Bosons with density-assisted hopping on the Kekulé honeycomb lattice at filling 1

Each site of the infinite Kekulé honeycomb lattice (disjoint hexagons, joined by link bonds) holds any number of bosons, n = b†b. A site has 2 hexagon bonds and 1 link bond.
H = −Σ_hexagon K_ij − ½ Σ_link K_ij + Σ u_i, with K_ij = b_i†b_j + 0.2b_i†(n_i + n_j)b_j + h.c. and u = (5/2)n(n − 1).
Bound e, the lowest energy per site at mean density ⟨n⟩ = 1.

Bounds and percentage ranges are rounded outwards (lower ends down, upper ends up). Gaps and other percentages come from the printed numbers.

Anderson's bound writes H as a sum of overlapping cluster Hamiltonians h, each at least its lowest level. Single bonds need no chemical potential here. Each h conserves N = Σ n, so small N can be diagonalized (levels at or near the minimum are rounded down, to certified floors). For the tail of large N, h is bounded by a sum of one-site floors, since K_ij ≤ κ_i + κ_j with κ = 0.8n + 0.4n².
A hexagon bond has h = −K₁₂ + 0.4(u₁ + u₂). On |1, 1⟩, |2, 0⟩ (symmetrized) it is [0, −2.4; −2.4, 2]. For N = 0…4 the lowest levels are 0, −1, −1.6001, −1.576, −0.97. For whole n the floor is 0.6n² − 1.8n ≥ n − 3.2 on each end, so h ≥ N − 6.4, which is at least −1.4 from N = 5 on.
A link bond has 1/2 times the h of a hexagon bond.
So e ≥ −1.6001 + 1/2 × (−0.8001) ≥ −2.001.

For the star of bonds around a site, let h be 0.57u + 0.15n at the centre, plus the mean of 0.36u + 0.44n − K over its 2 hexagon neighbours, plus 0.07u + 0.19n − 0.25K for its link neighbour. For N = 0…9 the lowest levels are 0, −0.567, −0.86, −0.989, −0.9909, −0.866, −0.614, −0.238, 0.264, 0.89. For whole n the floor is 0.925n² − 2.275n ≥ 0.49n − 1.84 on the centre, 0.25n² − 0.63n ≥ 0.49n − 1.24 on each of 2 tips and 0.075n² − 0.185n ≥ 0.49n − 1.5 on one tip, so h ≥ 0.49N − 5.82, which is at least −0.92 from N = 10 on. The stars add up to H with u replaced by u + 0.78n, so e ≥ −0.78 − 0.9909 ≥ −1.771.

Trial states bound e from above. The best Gutzwiller product of one-site states that was found has probabilities P(0), P(1), … ≈ 0.241, 0.545, 0.190, 0.023, 0.001, <0.001, … with |⟨b⟩| = 0.94. From its unrounded amplitudes, on-site energy 1.3412 and hopping −2.9076 give e ≤ −1.566. Products of clusters of 2 sites, holding 1/2 of the hexagon bonds, give −1.586. Those of 4 sites, holding 2/3 of the hexagon bonds and 1/6 of the link bonds, give −1.597.

In the table, a cluster's bonds first have equal weights within a class, each with its share of its ends. Then each u, n and bond gets its own weight. The chemical potential is optimized for every entry. Sectors up to the listed N are certified one by one, on symmetric states, which hold the lowest level by Perron–Frobenius. A double star is a bond and every bond that touches it. Gaps from the reweighted bounds to −1.597 are relative to T = 2.87, the size of the hopping energy in the cluster product.
clusters | sites | N ≤ | states in the largest sector | e ≥ (equal) | e ≥ (reweighted) | gap | seconds
bonds | 2, 2 | 24 | 13 | −2.001 | −2.001 | 14% | 0.1
stars | 4 | 10 | 161 | −1.777 | −1.771 | 6.1% | 0.2
double stars | 6, 6 | 15 | 7752 | −1.730 | −1.714 | 4.1% | 2
hexagons | 6, 6 | 15 | 2586 | −1.731 | −1.730 | 4.6% | 0.7

Once averaged over the lattice's symmetries, a state has the same ⟨n⟩, ⟨u⟩ and ⟨K⟩ throughout each class, and reweighting exploits that. The optimum of the equally weighted double stars has these uncertified averages (leaving out a cluster whose bonds' best weights are nearly 0, where any missing share lies):
part | averages | its best share of the class's u or K
α: 2 sites of degree 3 | ⟨n⟩ = 1.00, ⟨u⟩ = 1.17 | 0.73
β: 2 sites of degree 1 | ⟨n⟩ = 1.01, ⟨u⟩ = 1.09 | 0.18
γ: 2 sites of degree 1 | ⟨n⟩ = 0.99, ⟨u⟩ = 1.00 | 0.08
1 hexagon bond α–α | ⟨K⟩ = 2.25 | 0.49
2 hexagon bonds α–β | ⟨K⟩ = 2.31 | 0.50
2 link bonds α–γ | ⟨K⟩ = 2.24 | 0.99
After reweighting, ⟨u⟩ = 1.14 on sites, ⟨K⟩ = 2.29 on hexagon bonds and ⟨K⟩ = 2.25 on link bonds. Leaving the weights of n, of u or of the bonds unoptimized gives −1.718, −1.728 or −1.727. With all weights free, also making equivalent sites agree on every P(n) up to n = 4 adds nothing visible. Thus −1.714 ≤ e ≤ −1.597, and the Gutzwiller bound is too high by 1.0% to 5.2% of T.

With the hopping scaled by s, using reweighted hexagons:
s | e ≥ | Gutzwiller e ≤ | its largest |⟨b⟩|
1/4 | −0.114 | 0.000 | 0
1/2 | −0.474 | −0.279 | 0.80
3/4 | −1.050 | −0.870 | 0.90
5/4 | −2.457 | −2.314 | 0.96
As e is concave in s, the true hopping energy at s = 1 is at least (−2.457 + 1.597)/0.25 = −3.44 and at most (−1.597 + 0.474)/0.5 = −2.246.